Two-electron density-matrix bounds for nitrosyl cyanide (NCNO) with C–N2 at 1.7 Å, (8e, 8o)

The model geometry is planar Cs, with these bond lengths in Å: N1–O 1.20; C–N1 1.31; C–N2 1.16. Angles: O–N1–C 130°, N2–C–N1 162°. Dihedral: O–N1–C–N2 180°. From there C–N2 is set to 1.7 Å, the pieces moving rigidly. H is the Coulomb Hamiltonian of 8 electrons in the 8 natural orbitals of a ¹A′ CASSCF/def2-SVP solution, with 10 inner orbitals (9 a′, 1 a″) kept full. This finite model is defined by its integrals in double precision, and its lower bounds say nothing about the continuum.

Orbitals (Cs labels; main atomic weights):
1 (a′): mixed; N1 2p 38%, O 2p 23%, C 2p 19%
2 (a′): σ(C–N2); N2 2p 48%, C 2p 26%
3 (a′): in-plane π(C–N2); N2 2p 67%, C 2p 19%
4 (a″): π(C–N2); C 2p 44%, N2 2p 42%
5 (a″): π*(C–N2); N2 2p 57%, C 2p 22%
6 (a′): in-plane π*(C–N2); C 2p 51%, N2 2p 32%
7 (a′): σ*(C–N2); N2 2p 50%, C 2s 26%
8 (a″): π*(N1–O, C–N1); N1 2p 45%, C 2p 30%

The determinant Φ with occupations |22220000⟩ lies at −220.9786 hartree. E is H's lowest singlet eigenvalue, in millihartree (mEh) from there, and −E will be called the correlation energy. How closely does each positivity condition bound E, and what does it forbid?

Energy bounds are rounded outwards (lower ones down, upper ones up). The gaps and percentages that follow come from the printed numbers, and are rounded down where marked ≥.

⟨H⟩ is linear in the one- and two-electron density matrices (the moments), so its minimum under conditions that every state obeys is a lower bound, here certified in interval arithmetic. The minimizing moments are called the optimum. With annihilators a, occupations n = a†a and their total N, ⟨B†B⟩ ≥ 0 for any linear combination B of monomials aa (D), a†a† (Q) or a†a (G). For aaa (T1) or a†aa (T2), the three-electron terms cancel in ⟨B†B + BB†⟩ ≥ 0. The moments are spin-invariant, and obey the sum rules ⟨X(N − 8)⟩ = ⟨XS_z⟩ = 0 for X = 1 or a†a. So the 8 electrons form 10 singlet and 18 triplet pairs, as do the 8 holes. The 583 distinct moments fill blocks of these sizes.
operators | A′ | A″
D, Q, spin 0 | 21 | 15
D, Q, spin 1 | 13 | 15
G, spin 0 | 34 | 30
G, spin 1 | 34 | 30
T1, spin 1/2 | 85 | 83
T1, spin 3/2 | 25 | 31
T2, spin 1/2 | 260 | 252
T2, spin 3/2 | 110 | 114

H couples Φ by V = 167 mEh to a function with occupations |22202000⟩ that lies Δ = 275 above it, so those two alone reach about Δ/2 − √(V² + Δ²/4) = −79. Full CI (900 ¹A′ functions) gives a state Ψ with the leading weights |22220000⟩ 0.699, |22202000⟩ 0.064, |22111100⟩ 0.058, |22020200⟩ 0.027, |12210101⟩ 0.017, |21120110⟩ 0.015 and occupations 1.935, 1.907, 1.772, 1.690, 0.308, 0.238, 0.094, 0.055. Another singlet lies only about 40 mEh higher, so an optimum may resemble a mixture of states more than Ψ. Ψ proves E ≤ −258.32 and is numerically exact, so a lower bound's gap to that is its own slack. Among cheaper upper bounds, CISD (81 functions) gives −205, CISDT (289 functions) gives −216 and CISDTQ (611 functions) gives −253.1.

In the ladder, Pauli caps each spin orbital at one electron. An eigenvalue is the least value of a condition's mean square over B with coefficients of norm 1, and the last column has those below −10⁻⁵ of the next two conditions, at each optimum.
conditions | E ≥ | gap | gap over −E | seconds | eigenvalues
D | −4166 | 3907.68 | 1513% | 0.2 | Q −3.0, G −12
D+Pauli | −3629 | 3370.68 | 1305% | 0.2 | Q −1.0, G −5.3
DQ | −2199 | 1940.68 | 751% | 0.3 | G −3.0, T1 −0.50
DG | −322.5 | 64.18 | 25% | 0.3 | Q −0.11, T1 −0.12
DQG | −311.1 | 52.78 | 20% | 0.4 | T1 −0.054, T2 −0.068
DQG+T1 | −286.1 | 27.78 | 11% | 1 | T2 −0.024
DQG+T2 | −267.28 | 8.96 | 3.5% | 6.6 | T1 −0.0025
DQG+T1+T2 | −267.10 | 8.78 | 3.4% | 8.5 | –

D alone lets orbital 1 [mixed] hold 3.63 electrons, and Pauli closes 14% of the D gap.

The D+Pauli optimum violates Q, for example on orbital 1 [mixed]. For B = a†₁↑a†₁↓, B†B = (1−n₁↑)(1−n₁↓) = 1 − n₁↑ − n₁↓ + n₁↑n₁↓ has the mean 0.012 in Ψ, but −0.866 in that optimum. In all, Q closes 42% of the D+Pauli gap. Imposing this inequality alone gives E ≥ −3492, or 9.6% of the gain from Q.

The DQ optimum violates G, for example on orbitals 1 [mixed], 2 [σ(C–N2)] and 7 [σ*(C–N2)]. Take B₁ = a†₁↑a₇↓ and B₂ = a†₁↑a₂↓.
rounded mean of | Ψ | DQ
B₁†B₁ = (1−n₁↑)n₇↓ = n₇↓ − n₁↑n₇↓ | 0.002 | −0.181
B₂†B₂ = (1−n₁↑)n₂↓ = n₂↓ − n₁↑n₂↓ | 0.030 | −0.279
B₁†B₂ = (1 − n₁↑)a†₇↓a₂↓ | −0.001 | −0.726
The last column's −0.279 for B₂ is already impossible, and the cross term makes it worse. For B = B₁ + B₂, ⟨B†B⟩ = −0.181 − 0.279 − 2×0.726 = −1.912, against 0.030 in Ψ. In all, G closes 97% of the DQ gap. Imposing this 2×2 block alone gives E ≥ −2182, or 0.9% of the gain from G. All of G on these 3 orbitals gives E ≥ −2152, or 2.5% of that gain.

The DG optimum violates Q, for example on orbitals 4 [π(C–N2)] and 5 [π*(C–N2)]. Take B₁ = a†₅↑a†₅↓ and B₂ = a†₄↑a†₄↓.
rounded mean of | Ψ | DG
B₁†B₁ = (1−n₅↑)(1−n₅↓) = 1 − n₅↑ − n₅↓ + n₅↑n₅↓ | 0.796 | 0.546
B₂†B₂ = (1−n₄↑)(1−n₄↓) = 1 − n₄↑ − n₄↓ + n₄↑n₄↓ | 0.100 | 0.086
B₁†B₂ = a₅↓a₅↑a†₄↑a†₄↓ = a†₄↑a†₄↓a₅↓a₅↑ | −0.249 | −0.268
In the last column the cross term's size exceeds the Cauchy–Schwarz limit √(0.546×0.086) = 0.217. For B = B₁ + 2B₂, ⟨B†B⟩ = 0.546 + 4×0.086 − 4×0.268 = −0.182, against 0.200 in Ψ. In all, Q closes 18% of the DG gap. Imposing this 2×2 block alone gives E ≥ −321.9, or 5.3% of the gain from Q. All of Q on these 2 orbitals gives E ≥ −321.8, or 6.1% of that gain.

The DQG optimum violates T1, for example on orbitals 1 [mixed], 3 [in-plane π(C–N2)] and 6 [in-plane π*(C–N2)]. For B = a₆↑a₃↑a₁↑ (braces are anticommutators), {B†, B} = n₁↑n₃↑n₆↑ + (1−n₁↑)(1−n₃↑)(1−n₆↑) = 1 − n₁↑ − n₃↑ − n₆↑ + n₁↑n₃↑ + n₁↑n₆↑ + n₃↑n₆↑ has the mean 0.015 in Ψ, but −0.029 in that optimum. In all, T1 closes 47% of the DQG gap. Imposing this inequality alone gives E ≥ −309.7, or 5.6% of the gain from T1. All of T1 on these 3 orbitals gives E ≥ −309.0, or 8.4% of that gain.

The DQG optimum violates T2, for example on orbitals 3 [in-plane π(C–N2)], 6 [in-plane π*(C–N2)] and 8 [π*(N1–O, C–N1)]. For B = a†₈↓a₆↑a₃↑, {B†, B} = n₃↑n₆↑(1−n₈↓) + (1−n₃↑)(1−n₆↑)n₈↓ = n₈↓ + n₃↑n₆↑ − n₃↑n₈↓ − n₆↑n₈↓ has the mean 0.028 in Ψ, but −0.014 in that optimum. In all, T2 closes 83% of the DQG gap. Imposing this inequality alone gives E ≥ −310.9, or 0.5% of the gain from T2. All of T2 on these 3 orbitals gives E ≥ −310.7, or 0.9% of that gain.

The DQG+T1 optimum violates T2, for example on orbitals 2 [σ(C–N2)], 3 [in-plane π(C–N2)], 4 [π(C–N2)] and 6 [in-plane π*(C–N2)]. Take B₁ = a†₆↓a₆↑a₃↑, B₂ = a†₄↓a₄↑a₃↑ and B₃ = a†₂↓a₃↑a₂↑.
rounded mean of | Ψ | DQG+T1
{B₁†, B₁} = n₃↑n₆↑(1−n₆↓) + (1−n₃↑)(1−n₆↑)n₆↓ = n₆↓ + n₃↑n₆↑ − n₃↑n₆↓ − n₆↑n₆↓ | 0.03751 | 0.03888
{B₂†, B₂} = n₃↑n₄↑(1−n₄↓) + (1−n₃↑)(1−n₄↑)n₄↓ | 0.02806 | 0.02921
{B₃†, B₃} = n₂↑(1−n₂↓)n₃↑ + (1−n₂↑)n₂↓(1−n₃↑) | 0.01565 | 0.01353
{B₁†, B₂} = [n₃↑ + (1−n₃↑)]a†₄↓a†₆↑a₆↓a₄↑ = a†₄↓a†₆↑a₆↓a₄↑ | 0.01003 | 0.01959
{B₁†, B₃} = −[n₃↑ + (1−n₃↑)]a†₂↓a†₆↑a₆↓a₂↑ = −a†₂↓a†₆↑a₆↓a₂↑ | −0.00313 | −0.00541
{B₂†, B₃} = −[n₃↑ + (1−n₃↑)]a†₂↓a†₄↑a₄↓a₂↑ = −a†₂↓a†₄↑a₄↓a₂↑ | 0.00918 | 0.01359
For B = 2B₁ − 3B₂ + 4B₃, the last column gives ⟨B†B + BB†⟩ = 4×0.03888 + 9×0.02921 + 16×0.01353 − 12×0.01959 − 16×0.00541 − 24×0.01359 = −0.01291, against 0.26222 in Ψ. In all, T2 closes 68% of the DQG+T1 gap. Imposing this 3×3 block alone gains next to nothing. All of T2 on these 4 orbitals gives E ≥ −285.9, or 1.1% of the gain from T2.

The optima's moments, here and above, are uncertified. In this selection, n with no arrow counts both spins, and S is an orbital's spin.
rounded mean of | Ψ | DQG+T1+T2 | DQG+T1 | DQG | DQ
n₁ | 1.935 | 1.886 | 1.850 | 1.784 | 1.000
n₂ | 1.907 | 1.899 | 1.889 | 1.886 | 1.000
n₃ | 1.772 | 1.693 | 1.668 | 1.569 | 1.000
n₄ | 1.690 | 1.671 | 1.680 | 1.680 | 1.000
n₅ | 0.308 | 0.399 | 0.454 | 0.566 | 1.000
n₆ | 0.238 | 0.262 | 0.246 | 0.241 | 1.000
n₇ | 0.094 | 0.102 | 0.113 | 0.114 | 1.000
n₈ | 0.055 | 0.088 | 0.100 | 0.160 | 1.000
a†₅↑a†₅↓a₄↓a₄↑ | −0.249 | −0.243 | −0.239 | −0.229 | 0.000
a†₆↑a†₆↓a₃↓a₃↑ | −0.179 | −0.177 | −0.180 | −0.173 | −0.010
a†₇↑a†₇↓a₂↓a₂↑ | −0.132 | −0.137 | −0.148 | −0.156 | −0.014
S₃·S₄ | −0.041 | −0.046 | −0.051 | −0.040 | −0.073
S₅·S₆ | −0.041 | −0.047 | −0.044 | −0.037 | −0.180

So −267.10 ≤ E ≤ −258.32. CISD provably holds at least 205/311.1 ≥ 65.8% of the correlation energy by DQG, and 205/267.10 ≥ 76.7% by DQG+T1+T2.